Free fermions in disguise: an open chain of ten spins with multi-spin terms

Each site has a spin ½ with Pauli matrices X, Y, Z, and a string is a product of these. Enclose the lowest eigenvalue E₀ of
  (a) H = −X₁ − Z₁X₂ − Z₁Z₂X₃ − Z₂Z₃X₄ − Z₃Z₄X₅ − Z₄Z₅X₆ − Z₄Z₅Z₆X₇ − Z₅Z₆Z₇X₈ − Z₈X₉ − Z₈Z₉X₁₀
  (b) H = −3X₁ − 2Z₁X₂ − 2Z₁Z₂X₃ − 3Z₂Z₃X₄ − 3Z₃Z₄X₅ − 3Z₄Z₅X₆ − Z₄Z₅Z₆X₇ − 3Z₅Z₆Z₇X₈ − Z₈X₉ − 2Z₈Z₉X₁₀
  (c) H = −2X₁ − Z₁X₂ − Z₁Z₂X₃ − Z₂Z₃X₄ − Z₃Z₄X₅ − Z₄Z₅X₆ − 2Z₄Z₅Z₆X₇ − 2Z₅Z₆Z₇X₈ − 2Z₈X₉ − 2Z₈Z₉X₁₀

Bounds, including intermediate ones, are rounded outwards (lower ones down, upper ones up). Percentages come from the rounded numbers as printed.

(a) A sum Σ aP of mutually anticommuting strings squares to Σ a², so it is at least −√(Σ a²). Splitting the terms into such groups,
  −X₁ − Z₁X₂ − Z₁Z₂X₃ ≥ −√(1 + 1 + 1) = −√3
  −Z₂Z₃X₄ − Z₃Z₄X₅ − Z₄Z₅X₆ − Z₄Z₅Z₆X₇ ≥ −√(1 + 1 + 1 + 1) = −2
  −Z₅Z₆Z₇X₈ − Z₈X₉ − Z₈Z₉X₁₀ ≥ −√(1 + 1 + 1) = −√3
and E₀ ≥ −2 − 2√3 ≥ −5.4642.

Among earlier terms, the j-th anticommutes with just those from number k on, where k = 1, 1, 2, 3, 4, 4, 5, 8, 8 for j = 2 to 10. As k never falls, the anticommutation graph is a unit interval graph, with no claw and no chordless cycle beyond triangles. By the theorem of Fendley and of Elman, Chapman and Flammia, the levels are then all the sums Σ ±ε, where the 1/ε² are the roots of Q(u), the sum over commuting subsets of terms of Π(−u·coefficient²). Let Qⱼ be Q for the first j terms. A subset either omits the j-th term or omits its neighbours. From Q₀ = 1,
  Q₁ = Q₀ − uQ₀ = 1 − u
  Q₂ = Q₁ − uQ₀ = 1 − 2u
  Q₃ = Q₂ − uQ₀ = 1 − 3u
  Q₄ = Q₃ − uQ₁ = 1 − 4u + u²
  Q₅ = Q₄ − uQ₂ = 1 − 5u + 3u²
  Q₆ = Q₅ − uQ₃ = 1 − 6u + 6u²
  Q₇ = Q₆ − uQ₃ = 1 − 7u + 9u²
  Q₈ = Q₇ − uQ₄ = 1 − 8u + 13u² − u³
  Q₉ = Q₈ − uQ₇ = 1 − 9u + 20u² − 10u³
  Q₁₀ = Q₉ − uQ₇ = 1 − 10u + 27u² − 19u³
So x = ε² is a root of x³ − 10x² + 27x − 19:
  1.05 < ε < 1.06, where it goes from about −0.047 to 0.13
  1.68 < ε < 1.69, where it goes from about 0.028 to −0.16
  2.46 < ε < 2.47, where it goes from about −0.20 to 0.60

Hence E₀ ≥ −1.06 − 1.69 − 2.47 = −5.22 and E₀ ≤ −5.190, with a gap of at least 2.1 to the next distinct level. Numerically (uncertified) E₀ ≈ −5.1968, so the first bound was 5.1% too low.

(b) Grouping the terms,
  −3X₁ − 2Z₁X₂ − 2Z₁Z₂X₃ ≥ −√(9 + 4 + 4) = −√17
  −3Z₂Z₃X₄ − 3Z₃Z₄X₅ − 3Z₄Z₅X₆ − Z₄Z₅Z₆X₇ ≥ −√(9 + 9 + 9 + 1) = −2√7
  −3Z₅Z₆Z₇X₈ − Z₈X₉ − 2Z₈Z₉X₁₀ ≥ −√(9 + 1 + 4) = −√14
and E₀ ≥ −2√7 − √14 − √17 ≥ −13.1563.

From Q₀ = 1,
  Q₁ = Q₀ − 9uQ₀ = 1 − 9u
  Q₂ = Q₁ − 4uQ₀ = 1 − 13u
  Q₃ = Q₂ − 4uQ₀ = 1 − 17u
  Q₄ = Q₃ − 9uQ₁ = 1 − 26u + 81u²
  Q₅ = Q₄ − 9uQ₂ = 1 − 35u + 198u²
  Q₆ = Q₅ − 9uQ₃ = 1 − 44u + 351u²
  Q₇ = Q₆ − uQ₃ = 1 − 45u + 368u²
  Q₈ = Q₇ − 9uQ₄ = 1 − 54u + 602u² − 729u³
  Q₉ = Q₈ − uQ₇ = 1 − 55u + 647u² − 1097u³
  Q₁₀ = Q₉ − 4uQ₇ = 1 − 59u + 827u² − 2569u³
So x = ε² is a root of x³ − 59x² + 827x − 2569:
  2.08 < ε < 2.09, where it goes from about −14 to 1.0
  3.84 < ε < 3.85, where it goes from about 3.3 to −17
  6.31 < ε < 6.32, where it goes from about −54 to 59

Hence E₀ ≥ −2.09 − 3.85 − 6.32 = −12.26 and E₀ ≤ −12.230, with a gap of at least 4.16 to the next distinct level. Numerically E₀ ≈ −12.2458, so the first bound was 7.4% too low.

(c) Grouping the terms,
  −2X₁ − Z₁X₂ − Z₁Z₂X₃ ≥ −√(4 + 1 + 1) = −√6
  −Z₂Z₃X₄ − Z₃Z₄X₅ − Z₄Z₅X₆ − 2Z₄Z₅Z₆X₇ ≥ −√(1 + 1 + 1 + 4) = −√7
  −2Z₅Z₆Z₇X₈ − 2Z₈X₉ − 2Z₈Z₉X₁₀ ≥ −√(4 + 4 + 4) = −2√3
and E₀ ≥ −2√3 − √6 − √7 ≥ −8.5594.

From Q₀ = 1,
  Q₁ = Q₀ − 4uQ₀ = 1 − 4u
  Q₂ = Q₁ − uQ₀ = 1 − 5u
  Q₃ = Q₂ − uQ₀ = 1 − 6u
  Q₄ = Q₃ − uQ₁ = 1 − 7u + 4u²
  Q₅ = Q₄ − uQ₂ = 1 − 8u + 9u²
  Q₆ = Q₅ − uQ₃ = 1 − 9u + 15u²
  Q₇ = Q₆ − 4uQ₃ = 1 − 13u + 39u²
  Q₈ = Q₇ − 4uQ₄ = 1 − 17u + 67u² − 16u³
  Q₉ = Q₈ − 4uQ₇ = 1 − 21u + 119u² − 172u³
  Q₁₀ = Q₉ − 4uQ₇ = 1 − 25u + 171u² − 328u³
So x = ε² is a root of x³ − 25x² + 171x − 328:
  1.81 < ε < 1.82, where it goes from about −0.95 to 0.46
  2.56 < ε < 2.57, where it goes from about 0.40 to −1.0
  3.88 < ε < 3.89, where it goes from about −7.7 to 0.033

Hence E₀ ≥ −1.82 − 2.57 − 3.89 = −8.28 and E₀ ≤ −8.250, with a gap of at least 3.62 to the next distinct level. Numerically E₀ ≈ −8.2694, so the first bound was 3.5% too low.